Temple's bound by hand for the lowest Pᵉ level of charges −3, −1, +7 with masses 5, 1, 20

Particles 1, 2 and 3 have charges −3, −1, +7 and masses 5, 1, 20, and move in continuous space. With ħ = 1,
H = p₁²/10 + p₂²/2 + p₃²/40 − 21/r₁ − 7/r₂ + 3/r₁₂,
where r₁ and r₂ are measured from particle 3 and p₃ = −p₁ − p₂.
The Pᵉ sector has L = 1 and even parity. It has no s orbitals, so its continuum starts at E∞ = −220.5, the 2p energy of the pair (1, 3), whose reduced mass is 4. Enclose its lowest level E₁ with a single exponential, relative to the binding energy B = E∞ − E₁.

Bounds are rounded outwards (lower ones down, upper ones up). Gaps and the final percentages come from the printed numbers.

Removing the recoil. Particle 3's kinetic energy and a share of particle 1's attraction form a hydrogenic problem, with no s wave in this sector, so p₃²/40 − 4.2/r₁ ≥ −20 × 4.2²/8. That leaves an atom with a fixed centre:
H ≥ H′ = p₁²/10 + p₂²/2 − 16.8/r₁ − 7/r₂ + 3/r₁₂ − 44.1

The next level. Removing the positive term 3/r₁₂ lowers the first levels to −226.625 (2p2p), −223.22222… (2p3p), −222.03125 (2p4p) and −221.48 (2p5p). On 2p2p, 2p3p and 2p4p, r₁₂ has the matrix D ≈ [0.717248, −0.252057, −0.105352; −0.252057, 1.78703, −0.536919; −0.105352, −0.536919, 3.28646], and by Cauchy–Schwarz 1/r₁₂ is at least the operator that is D⁻¹ on them and 0 elsewhere (Bazley's projection). Adding 3D⁻¹ to their energies gives [−222.15541, 0.70824, 0.25899; 0.70824, −221.34457, 0.32946; 0.25899, 0.32946, −221.05629], with eigenvalues −222.5685, −221.4128 and −220.5750. 2p5p and the higher states stay put, so, rounding down, E₂ ≥ −221.48. With no level in between, (H − E₁)(H + 221.48) ≥ 0, which is Temple's E₁ ≥ ⟨H⟩ − σ²/(−221.48 − ⟨H⟩) for a state with ⟨H⟩ < −221.48 and variance σ².

An uncorrelated function. Take φ = A exp(−42r₁ − r₂), with wⱼ = xⱼ + iyⱼ, A = w₁z₂ − z₁w₂ and θᵢ the angle at particle i:
Hφ/φ = −221.025 − 4.9/r₂ + 3/r₁₂ − 2.1 cos θ₃.
Here ⟨1/r₂⟩ = 0.5, ⟨1/r₁₂⟩ ≈ 0.49972 and ⟨cos θ₃⟩ = 0, so ⟨H⟩ ≈ −221.02500 − 2.45000 + 1.49916 = −221.97584, which rounds up to −221.9758. Also ⟨1/r₁₂²⟩ ≈ 0.33277, ⟨1/r₂²⟩ = 1/3, ⟨1/(r₂r₁₂)⟩ ≈ 0.33280, ⟨cos² θ₃⟩ = 0.2 and ⟨cos θ₃/r₁₂⟩ ≈ 0.0039498. The covariances of 1/r₂, 1/r₁₂ and cos θ₃ are
[0.0833, 0.0829, 0; 0.0829, 0.0830, 0.00395; 0, 0.00395, 0.200].
Weighted by the coefficients in Hφ/φ, the diagonal gives 2.00 + 0.75 + 0.88 and the cross terms −2.49, so σ² ≈ 1.14. Subtracting 1.14/0.4958 gives −224.28 ≤ E₁ ≤ −221.9758.

A correlated function. Take φ = A exp(−42r₁ − 1.6r₂ − 0.35r₁₂):
Hφ/φ = −221.9175 − 3.64/r₂ + 3.84/r₁₂ − 2.94 cos θ₁ − 0.56 cos θ₂ − 3.36 cos θ₃.
Here ⟨1/r₂⟩ ≈ 0.974627, ⟨1/r₁₂⟩ ≈ 0.973295, ⟨cos θ₁⟩ ≈ 0.0380141, ⟨cos θ₂⟩ ≈ 0.997869 and ⟨cos θ₃⟩ ≈ 0.00831557, so ⟨H⟩ ≈ −221.917500 − 3.547642 + 3.737453 − 0.111761 − 0.558807 − 0.027940 = −222.426197, which rounds up to −222.42619. The covariances of 1/r₂, 1/r₁₂, cos θ₁, cos θ₂ and cos θ₃ are
[0.31618, 0.31172, 0.014844, −0.0019466, −1.6221e-5; 0.31172, 0.31371, −7.3621e-5, −0.0019325, 0.014844; 0.014844, −7.3621e-5, 0.19984, −9.2026e-5, −0.19919; −0.0019466, −0.0019325, −9.2026e-5, 3.4968e-5, −9.2694e-5; −1.6221e-5, 0.014844, −0.19919, −9.2694e-5, 0.20004].
Weighted by the coefficients in Hφ/φ, the diagonal gives 4.1893 + 4.6258 + 1.7273 + 0.00001 + 2.2584 and the cross terms −12.7139, so σ² ≈ 0.0869. Subtracting 0.0869/0.94619 gives −222.5181 ≤ E₁ ≤ −222.42619.

For scale, a separate calculation with 111 Hylleraas terms gives −222.4268021 ≤ E₁ ≤ −222.4267973, whose upper end gives B ≈ 1.93. These are several choices of exp(−αr₁ − βr₂ + γr₁₂), some tuned on a coarse grid:
choice | α, β, γ | E₁ ≤ | σ² | E₁ ≥ | gap/B
hydrogenic | 42, 10/3, 0 | −221.3639 | 16.1 | none, as ⟨H⟩ > −221.48 | –
tuned for ⟨H⟩ at γ = 0 | 42, 2, 0 | −222.4067 | 3.205 | −225.87 | 1.8
tuned for Temple at γ = 0 | 42, 1, 0 | −221.9758 | 1.14 | −224.28 | 1.2
tuned for ⟨H⟩ | 42, 1.6, −0.35 | −222.42619 | 0.0869 | −222.5181 | 0.048
tuned for Temple | 42, 1.6, −0.35 | −222.42619 | 0.0869 | −222.5181 | 0.048
exact cusps | 42, 10/3, 1.25 | −222.0751 | 60.8 | −325 | 53

One more term, ψ = (1 + t f) A exp(−42r₁ − 1.6r₂ − 0.35r₁₂), with t chosen for the lower bound:
f | t | E₁ ≤ | σ² | E₁ ≥ | gap/B
r₁₂² | −0.0078 | −222.4255 | 0.0802 | −222.5104 | 0.044
r₁r₂ cos θ₃ | 0.016 | −222.4262 | 0.0761 | −222.5067 | 0.042
r₂ | 0.08 | −222.4250 | 0.0787 | −222.5083 | 0.043
r₂² | 0.057 | −222.4187 | 0.0724 | −222.4959 | 0.040
(r₁₂ − r₂) | −0.011 | −222.4262 | 0.08422 | −222.5153 | 0.046
The table leaves out f = r₁₂, (r₁ − r₂)², r₁r₂ and r₁, each of which removes under 3% of the lower bound's error. For f = r₂², in Lehmann's form, E₁ ≥ −221.48 + ‖(H + 221.48)ψ‖²/⟨ψ|H + 221.48|ψ⟩ ≈ −221.48 − (0.98223 + 3.1202t + 9.3865t²)/(0.94620 + 3.7961t + 2.9150t²), which at t = 0.057 is at least −222.4959.

Measured from −222.4267973, that function's upper bound is 0.42% of B higher and its lower bound 3.6% lower, against 220% without repulsion. Bazley's small matrix itself gives E₁ ≥ −222.569, which is 7.4% lower.